Weighted clusters for the spin-1/2 ring-exchange model on the pendant-spin Union Jack lattice, J = (1, 1, 1, 1), K = 0.2

Spins 1/2 sit on the infinite Union Jack lattice with one extra site hanging from every site. Its 2D cell has four sites (A, B, C, D), and A(1,0) is A shifted by (1,0) cells. Each cell's eight bonds form four symmetry classes:
class 1, J₁ = 1: A–A(1,0), A–A(0,1) (making a connected net)
class 2, J₂ = 1: A–B, A–B(1,0), A–B(0,−1), A–B(1,−1) (making a connected net)
class 3, J₃ = 1: A–C (to the pendant sites, making dimers)
class 4, J₄ = 1: B–D (to the pendant sites, making dimers)
H = Σ J Sᵢ·Sⱼ + K Σ R counts each bond once, with K = 0.2 and ħ = 1. Each cell has a term R on the ring A–A(0,1)–A(1,1)–A(1,0). It is the cyclic permutation of the four spins plus its inverse. Bound the ground-state energy per site, e.

Bounds are rounded outwards (lower ones down, upper ones up). Unless stated otherwise, gaps and percentages come from the printed numbers.

Let c₁, c₂, c₃, c₄ be the means of ⟨S·S⟩ over each class and r that of ⟨R⟩ over the rings. Then e = 0.5 c₁ + c₂ + 0.25 c₃ + 0.25 c₄ + 0.05 r. One bond has S·S = −3/4, 1/4 at total spin 0, 1, with levels −0.75, 0.25. R lies between −2 and 2. Term by term, e ≥ −2 × 0.75 − (1/4) × 0.4 = −1.6000.

Any state bounds e from above. These repeat a unit along the given cell vectors, perhaps with commuting or disjoint gates on top, so that interval arithmetic can evaluate them on the infinite lattice.
optimized unit | repeated by | e ≤
eight unentangled spins | (1,1) (1,−1) | −0.3078
one 16-site cluster | (2,0) (0,2) | −0.4468
one 16-site cluster joined by two 4-site gates | (2,0) (0,2) | −0.4589

For Anderson's cluster bound, spread one cell's total couplings, 2 for c₁, 4 for c₂, 1 for c₃, 1 for c₄ and 0.2 for r, over the matching terms in a cluster, to make an operator W. Averaged over its symmetry copies, ⟨W⟩ = 4e in the ground state, so e ≥ λ/4 for its lowest eigenvalue λ. The weights can be tuned, and other terms added with weights that cancel over equivalent places, since neither changes that average. These are five of 23 clusters tried with tuned weights, each the best trade-off of bound and simplicity in its size range, except IV, picked as a weaker contrast:
I, B with its five neighbours and three further sites: B, A(−1,1), A, A(−1,0), A(0,1), D, C(−1,1), B(−1,0), B(0,1)
II, a class-2 bond with nine of its ten neighbours: A, B, C, D, A(−1,1), A(−1,0), A(0,1), B(1,0), B(0,−1), A(1,0), A(0,−1)
III, B with its five neighbours and seven further sites: B, A(−1,1), A, A(−1,0), A(0,1), D, B(−1,0), B(0,1), A(−2,0), A(0,2), A(−2,1), A(−1,2), C(−1,1)
IV, a class-2 bond with its ten neighbours and one further site: A, B, C, D, A(−1,1), A(−1,0), A(0,1), B(1,−1), B(1,0), B(0,−1), A(1,0), A(0,−1), B(−1,1)
V, a class-2 bond with its ten neighbours and four further sites: A, B, C, D, A(−1,1), A(−1,0), A(0,1), B(1,−1), B(1,0), B(0,−1), A(1,0), A(0,−1), A(1,−1), D(1,−1), A(1,1), A(−1,−1)

The table has certified lower bounds on e, with the number of free weights in brackets. The gap is from a row's best bound to the best trial state's energy, relative to 0.4714, that state's depth below the infinite-temperature energy 0.0125.
cluster | sites | bonds by class | equal weights | tuned weights | added pair terms | added four-site terms | gap | seconds
I | 9 | 4+8+1+1 | −0.6937 | −0.6009 (5) | −0.5956 (10) | −0.5864 (60) | 27% | 1
II | 11 | 6+10+1+1 | −0.7034 | −0.5594 (7) | −0.5417 (17) | −0.5266 (170) | 14% | 18
III | 13 | 10+12+1+1 | −0.6604 | −0.5383 (11) | −0.5295 (28) | not run | 15% | 6
IV | 13 | 6+14+1+1 | −0.7118 | −0.5525 (10) | −0.5333 (28) | not run | 16% | 4
V | 16 | 12+16+1+2 | −0.6254 | −0.5232 (8) | −0.5145 (24) | not run | 12% | 28
On V, tuned weights close 61% of the gap from −0.6254 and added pair terms 5.2%.

Number the sites of V from 1 to 16. Each row's terms share its weight evenly.
for | terms | equal weight | mean in a ground state of that W | tuned weight
c₁ | 1–6, 1–7, 1–11, 1–12 | 2/3 | 0.014 | 2.01
c₁ | 5–6, 5–7, 11–13, 12–13 | 2/3 | −0.299 | 0.02
c₁ | 6–16, 7–15, 11–15, 12–16 | 2/3 | −0.420 | −0.03
c₂ | 1–2, 1–8 | 0.5 | −0.074 | 1.41
c₂ | 1–9, 1–10 | 0.5 | −0.093 | 0.7
c₂ | 2–5, 8–13 | 0.5 | −0.036 | 0.31
c₂ | 2–6, 2–7, 8–11, 8–12 | 1 | −0.092 | 1.24
c₂ | 6–10, 7–9, 9–11, 10–12 | 1 | −0.429 | 0.32
c₂ | 9–15, 10–16 | 0.5 | 0.233 | 0.02
c₃ | 1–3 | 1 | −0.701 | 1
c₄ | 2–4, 8–14 | 1 | −0.708 | 1
r | 6–5–7–1, 12–1–11–13 | 0.1 | −0.464 | 0.1
r | 1–7–15–11, 16–6–1–12 | 0.1 | −0.711 | 0.1
Equal weights let c₂ be −0.429 on 6–10 but 0.233 on the equivalent 9–15. Tuning gives these two terms the weights 0.080 and 0.010, and both means become −0.131 in a mixture of the tuned W's lowest states. For total Sᶻ = 1, 2, 3, 4, 5, W's lowest levels are −2.0935, −2.0935, −2.0935, −2.0914, −2.0868, and no other sector goes below the least of them. With these rounded weights, interval Cholesky factorization proves W ≥ −2.0936, so e ≥ −0.5234. The table's −0.5232 comes from a separate certificate, with the weights tuned to seven decimals.

That optimum still tells apart operators that the lattice makes equivalent. Added terms equalize the sets (a), (b) and (c) in turn, each the best of up to four tried, using seven of the 16 further free weights.
set | added terms | mean just before its turn | weight
(a) | S·S on 2–11, 2–12, 6–8, 7–8 | −0.002 | 0.121
(a) | S·S on 2–15, 2–16, 8–15, 8–16 | −0.025 | −0.073
(a) | S·S on 5–9, 5–10, 9–13, 10–13 | −0.263 | −0.124
(a) | S·S on 6–9, 7–10, 9–12, 10–11 | −0.068 | 0.076
(b) | S·S on 1–5, 1–13 | 0.130 | −0.087
(b) | S·S on 1–15, 1–16 | 0.101 | −0.191
(b) | S·S on 6–7, 11–12 | 0.191 | 0.195
(b) | S·S on 6–12, 7–11 | 0.193 | 0.083
(c) | S·S on 2–8 | 0.056 | −0.064
(c) | S·S on 9–10 | 0.178 | 0.064
The 13 earlier weights are now 1.983, 0.105, −0.088, 1.439, 0.73, 0.42, 1.266, 0.164, −0.019, 1, 1, 0.097, 0.103. With this rounding, W ≥ −2.0656, so e ≥ −0.5164, a gain of 0.007. With unrounded weights, the three steps bring 32%, 48% and 20% of the gain. The table's −0.5145 comes from a separate certificate, with all 24 free weights tuned to seven decimals.

The best lower bound is the table's entry for V with added pair terms, whose certificate isn't printed. So −0.5145 ≤ e ≤ −0.4589, which is 0.1511 to 0.2067 below the unentangled state's −0.3078. Diagonalizing 20 sites with periods (2,−1) (1,2) gives an uncertified −0.4734.
uncertified mean | optimum of cluster V | best trial state | difference × coefficient in e
c₁ | −0.1744 | −0.1817 | −0.0037
c₂ | −0.1235 | −0.0663 | 0.0572
c₃ | −0.4820 | −0.4888 | −0.0017
c₄ | −0.6286 | −0.7036 | −0.0188
r | −0.5221 | −0.0744 | 0.0224
The last column adds up to 0.0554, which differs from cluster V's gap of 0.0556 owing to rounding.

Retuning cluster III, without added terms, at other values of K gives these bounds, beside some of its uncertified means:
K | e ≥ | r
−0.4 | −0.6125 | 1.61
−0.2 | −0.5452 | 1.01
0 | −0.5183 | −0.09
0.4 | −0.5798 | −1.00
0.6 | −0.6345 | −1.18
1 | −0.7606 | −1.32
Used as a trial state at another K, the original ground state has energy e + (0.25 r)(K − 0.2), which can't be below that row's bound. Since e ≤ −0.4589, K = 1 gives r ≥ (−0.7606 + 0.4589)/0.2 ≥ −1.509 and K = −0.2 gives r ≤ (−0.5452 + 0.4589)/(−0.1) ≤ 0.863.